23 particles with the Riesz repulsion 1/r⁶ in a periodic 2D cell

23 identical classical particles lie in a periodic cell of area 23, which is a square. They and their images interact by v(r) = 1/r⁶. Enclose e₀, the least value of the energy per particle e.

Bounds, including those on the frustration, are rounded outwards (lower ones down, upper ones up). Gaps come from the printed bounds.

The edges are 4.796, 4.796, and the wave exp(2πik·x) with indices (n₁ n₂) has k² = q/23, where q = n₁² + n₂². Take Ewald's split v = s + w with s = ∫ exp(−τr²) τ² dτ/Γ(3) over τ > π, and let a hat denote the Fourier transform. Then e = b + ½ Σ s(r) + ½ Σ m ŵ(k). The first sum is over a particle's partners and images, averaged over particles, and the second over k ≠ 0, with m = |Σ exp(2πik·x)|²/529. The constant is b = [ŵ(0) − w(0)]/2 = 1.2919. Both sums are nonnegative, so e₀ ≥ 1.291.

A Bravais lattice fits if its reciprocal basis has integer indices with determinant ±23. The best found are:
basis | q | first three r (partners) | ½ Σ s | ½ Σ m ŵ | e, at most
(4 −3) (1 5) | 25, 26 | 1.043 (2), 1.063 (2), 1.123 (2) | 0.600 | 0.202 | 2.094
(1 4) (5 −3) | 17, 34 | 0.86 (2), 1.216 (2), 1.268 (2) | 1.540 | 0.347 | 3.18
(3 −2) (4 5) | 13, 41 | 0.752 (2), 1.335 (2), 1.474 (2) | 4.10 | 0.63 | 6.03
(1 3) (7 −2) | 10, 53 | 0.659 (2), 1.319 (2), 1.518 (2) | 10.3 | 1.1 | 12.7
None of 304 numerical descents beats the first.

Following Delsarte and Yudin, move a function g(x) = Σ g_k cos(2πk·x)/23 from the first sum to the second. Both stay nonnegative if g lies below s summed over images and g_k ≥ −ŵ(k), and the bound rises by [g₀ − g(0)]/2. Linear programs find g, and Taylor bounds on boxes prove the inequality. Gaps are relative to the 0.802 between b and the upper bound. Unused waves have g_k = 0, so their ½ Σ m ŵ is dropped, which is listed for the best trial on the same scale. The relaxed (dual) optimum can give an unused wave an impossible m ≤ −0.002, and the first with k² < 5.5 is named.
q up to | waves | lower bound | gap | dropped | violated | seconds
5 | 20 | 1.369 | 90% | 25% | m(2 2) = −0.77 | 0.1
13 | 44 | 1.790 | 38% | 25% | m(4 0) = −0.017 | 0.2
25 | 80 | 1.892 | 25% | 15% | m(6 0) = −0.22 | 0.3
50 | 160 | 2.070 | 3.0% | under 0.1% | m(6 4) = −0.22 | 0.3
74 | 240 | 2.081 | 1.6% | under 0.1% | m(9 0) = −0.023 | 0.6
113 | 356 | 2.082 | 1.5% | under 0.1% | m(9 6) = −0.0020 | 0.6
So 2.082 ≤ e₀ ≤ 2.094.

Some waves of the best certificate, with m averaged over those related by symmetry (uncertified; 0 means zero within the solvers' tolerance):
indices | number | q | k | ŵ | ŵ + g_k | m, relaxed | m, trial
(1 0) | 4 | 1 | 0.209 | 6.06 | 10.6 | 0 | 0
(1 1) | 4 | 2 | 0.295 | 4.85 | 8.75 | 0 | 0
(2 0) | 4 | 4 | 0.417 | 3.21 | 5.97 | 0 | 0
(2 2) | 4 | 8 | 0.590 | 1.50 | 2.77 | 0 | 0
(3 0) | 4 | 9 | 0.626 | 1.25 | 2.24 | 0 | 0
(3 1) | 8 | 10 | 0.659 | 1.05 | 1.83 | 0 | 0
(3 2) | 8 | 13 | 0.752 | 0.619 | 0.952 | 0 | 0
(4 0) | 4 | 16 | 0.834 | 0.371 | 0.439 | 0 | 0
(4 1) | 8 | 17 | 0.860 | 0.314 | 0.338 | 0 | 0
(3 3) | 4 | 18 | 0.885 | 0.266 | 0.247 | 0 | 0
(4 2) | 8 | 20 | 0.933 | 0.191 | 0.132 | 0 | 0
(4 3) | 8 | 25 | 1.043 | 0.0847 | 0 | 0.22 | 0.25
(5 0) | 4 | 25 | 1.043 | 0.0847 | 0 | 0.027 | 0
(5 1) | 8 | 26 | 1.063 | 0.0722 | 0 | 0.28 | 0.25
(5 2) | 8 | 29 | 1.123 | 0.0448 | 0 | 0.21 | 0.25
(4 4) | 4 | 32 | 1.180 | 0.0279 | 0 | 0.082 | 0
(5 3) | 8 | 34 | 1.216 | 0.0204 | 0.014 | 0 | 0
(6 0) | 4 | 36 | 1.251 | 0.0149 | 0.011 | 0 | 0
(6 1) | 8 | 37 | 1.268 | 0.0128 | 0.017 | 0 | 0
(6 2) | 8 | 40 | 1.319 | 0.00806 | 0.028 | 0 | 0
Over all waves, and from unrounded values, the trial's ½ Σ (ŵ + g_k) m is under 1% of the gap, and its pairs' s − g is the rest.

The infinite triangular crystal has e = 2.0706. This cell provably frustrates it, by between 0.011 and 0.024 per particle.